Free fermions in disguise: an open chain of nine spins with multi-spin terms

Each site has a spin ½ with Pauli matrices X, Y, Z, and a string is a product of these. Enclose the lowest eigenvalue E₀ of
  (a) H = −X₁ − Z₁X₂ − Z₁Z₂X₃ − Z₁Z₂Z₃X₄ − Z₃Z₄X₅ − Z₅X₆ − Z₅Z₆X₇ − Z₆Z₇X₈ − Z₇Z₈X₉
  (b) H = −2X₁ − Z₁X₂ − 2Z₁Z₂X₃ − 2Z₁Z₂Z₃X₄ − Z₃Z₄X₅ − Z₅X₆ − 2Z₅Z₆X₇ − Z₆Z₇X₈ − 2Z₇Z₈X₉
  (c) H = −2X₁ − 2Z₁X₂ − 2Z₁Z₂X₃ − Z₁Z₂Z₃X₄ − Z₃Z₄X₅ − 2Z₅X₆ − Z₅Z₆X₇ − Z₆Z₇X₈ − Z₇Z₈X₉
  (d) H = −2X₁ − 3Z₁X₂ − Z₁Z₂X₃ − 3Z₁Z₂Z₃X₄ − Z₃Z₄X₅ − Z₅X₆ − 2Z₅Z₆X₇ − 3Z₆Z₇X₈ − 3Z₇Z₈X₉

Bounds, including intermediate ones, are rounded outwards (lower ones down, upper ones up). Percentages come from the rounded numbers as printed.

(a) A sum Σ aP of mutually anticommuting strings squares to Σ a², so it is at least −√(Σ a²). Splitting the terms into such groups,
  −X₁ − Z₁X₂ − Z₁Z₂X₃ − Z₁Z₂Z₃X₄ ≥ −√(1 + 1 + 1 + 1) = −2
  −Z₃Z₄X₅ − Z₅X₆ ≥ −√(1 + 1) = −√2
  −Z₅Z₆X₇ − Z₆Z₇X₈ − Z₇Z₈X₉ ≥ −√(1 + 1 + 1) = −√3
and E₀ ≥ −2 − √2 − √3 ≥ −5.1463.

Among earlier terms, the j-th anticommutes with just those from number k on, where k = 1, 1, 1, 3, 5, 5, 6, 7 for j = 2 to 9. As k never falls, the anticommutation graph is a unit interval graph, with no claw and no chordless cycle beyond triangles. By the theorem of Fendley and of Elman, Chapman and Flammia, the levels are then all the sums Σ ±ε, where the 1/ε² are the roots of Q(u), the sum over commuting subsets of terms of Π(−u·coefficient²). Let Qⱼ be Q for the first j terms. A subset either omits the j-th term or omits its neighbours. From Q₀ = 1,
  Q₁ = Q₀ − uQ₀ = 1 − u
  Q₂ = Q₁ − uQ₀ = 1 − 2u
  Q₃ = Q₂ − uQ₀ = 1 − 3u
  Q₄ = Q₃ − uQ₀ = 1 − 4u
  Q₅ = Q₄ − uQ₂ = 1 − 5u + 2u²
  Q₆ = Q₅ − uQ₄ = 1 − 6u + 6u²
  Q₇ = Q₆ − uQ₄ = 1 − 7u + 10u²
  Q₈ = Q₇ − uQ₅ = 1 − 8u + 15u² − 2u³
  Q₉ = Q₈ − uQ₆ = 1 − 9u + 21u² − 8u³
So x = ε² is a root of x³ − 9x² + 21x − 8:
  0.68 < ε < 0.69, where it goes from about −0.12 to 0.066
  1.77 < ε < 1.78, where it goes from about 0.20 to −0.0056
  2.31 < ε < 2.32, where it goes from about −0.27 to 0.23

Hence E₀ ≥ −0.69 − 1.78 − 2.32 = −4.79 and E₀ ≤ −4.760, with a gap of at least 1.36 to the next distinct level. Numerically (uncertified) E₀ ≈ −4.7816, so the first bound was 7.6% too low.

(b) Grouping the terms,
  −2X₁ − Z₁X₂ − 2Z₁Z₂X₃ − 2Z₁Z₂Z₃X₄ ≥ −√(4 + 1 + 4 + 4) = −√13
  −Z₃Z₄X₅ − Z₅X₆ ≥ −√(1 + 1) = −√2
  −2Z₅Z₆X₇ − Z₆Z₇X₈ − 2Z₇Z₈X₉ ≥ −√(4 + 1 + 4) = −3
and E₀ ≥ −3 − √2 − √13 ≥ −8.0198.

From Q₀ = 1,
  Q₁ = Q₀ − 4uQ₀ = 1 − 4u
  Q₂ = Q₁ − uQ₀ = 1 − 5u
  Q₃ = Q₂ − 4uQ₀ = 1 − 9u
  Q₄ = Q₃ − 4uQ₀ = 1 − 13u
  Q₅ = Q₄ − uQ₂ = 1 − 14u + 5u²
  Q₆ = Q₅ − uQ₄ = 1 − 15u + 18u²
  Q₇ = Q₆ − 4uQ₄ = 1 − 19u + 70u²
  Q₈ = Q₇ − uQ₅ = 1 − 20u + 84u² − 5u³
  Q₉ = Q₈ − 4uQ₆ = 1 − 24u + 144u² − 77u³
So x = ε² is a root of x³ − 24x² + 144x − 77:
  0.76 < ε < 0.77, where it goes from about −1.6 to 0.15
  3.01 < ε < 3.02, where it goes from about 1.3 to −1.4
  3.78 < ε < 3.79, where it goes from about −2.2 to 3.3

Hence E₀ ≥ −0.77 − 3.02 − 3.79 = −7.58 and E₀ ≤ −7.550, with a gap of at least 1.52 to the next distinct level. Numerically E₀ ≈ −7.5681, so the first bound was 6.0% too low.

(c) Grouping the terms,
  −2X₁ − 2Z₁X₂ − 2Z₁Z₂X₃ − Z₁Z₂Z₃X₄ ≥ −√(4 + 4 + 4 + 1) = −√13
  −Z₃Z₄X₅ − 2Z₅X₆ − Z₅Z₆X₇ ≥ −√(1 + 4 + 1) = −√6
  −Z₆Z₇X₈ − Z₇Z₈X₉ ≥ −√(1 + 1) = −√2
and E₀ ≥ −√2 − √6 − √13 ≥ −7.4693.

From Q₀ = 1,
  Q₁ = Q₀ − 4uQ₀ = 1 − 4u
  Q₂ = Q₁ − 4uQ₀ = 1 − 8u
  Q₃ = Q₂ − 4uQ₀ = 1 − 12u
  Q₄ = Q₃ − uQ₀ = 1 − 13u
  Q₅ = Q₄ − uQ₂ = 1 − 14u + 8u²
  Q₆ = Q₅ − 4uQ₄ = 1 − 18u + 60u²
  Q₇ = Q₆ − uQ₄ = 1 − 19u + 73u²
  Q₈ = Q₇ − uQ₅ = 1 − 20u + 87u² − 8u³
  Q₉ = Q₈ − uQ₆ = 1 − 21u + 105u² − 68u³
So x = ε² is a root of x³ − 21x² + 105x − 68:
  0.87 < ε < 0.88, where it goes from about −0.12 to 1.2
  2.55 < ε < 2.56, where it goes from about 1.8 to −0.34
  3.7 < ε < 3.71, where it goes from about −0.56 to 6.4

Hence E₀ ≥ −0.88 − 2.56 − 3.71 = −7.15 and E₀ ≤ −7.120, with a gap of at least 1.74 to the next distinct level. Numerically E₀ ≈ −7.1302, so the first bound was 4.8% too low.

(d) Grouping the terms,
  −2X₁ − 3Z₁X₂ − Z₁Z₂X₃ − 3Z₁Z₂Z₃X₄ ≥ −√(4 + 9 + 1 + 9) = −√23
  −Z₃Z₄X₅ − Z₅X₆ ≥ −√(1 + 1) = −√2
  −2Z₅Z₆X₇ − 3Z₆Z₇X₈ − 3Z₇Z₈X₉ ≥ −√(4 + 9 + 9) = −√22
and E₀ ≥ −√2 − √22 − √23 ≥ −10.9005.

From Q₀ = 1,
  Q₁ = Q₀ − 4uQ₀ = 1 − 4u
  Q₂ = Q₁ − 9uQ₀ = 1 − 13u
  Q₃ = Q₂ − uQ₀ = 1 − 14u
  Q₄ = Q₃ − 9uQ₀ = 1 − 23u
  Q₅ = Q₄ − uQ₂ = 1 − 24u + 13u²
  Q₆ = Q₅ − uQ₄ = 1 − 25u + 36u²
  Q₇ = Q₆ − 4uQ₄ = 1 − 29u + 128u²
  Q₈ = Q₇ − 9uQ₅ = 1 − 38u + 344u² − 117u³
  Q₉ = Q₈ − 9uQ₆ = 1 − 47u + 569u² − 441u³
So x = ε² is a root of x³ − 47x² + 569x − 441:
  0.91 < ε < 0.92, where it goes from about −1.5 to 7.5
  4.64 < ε < 4.65, where it goes from about 3.2 to −2.6
  4.95 < ε < 4.96, where it goes from about −6.0 to 0.93

Hence E₀ ≥ −0.92 − 4.65 − 4.96 = −10.53 and E₀ ≤ −10.500, with a gap of at least 1.82 to the next distinct level. Numerically E₀ ≈ −10.5158, so the first bound was 3.7% too low.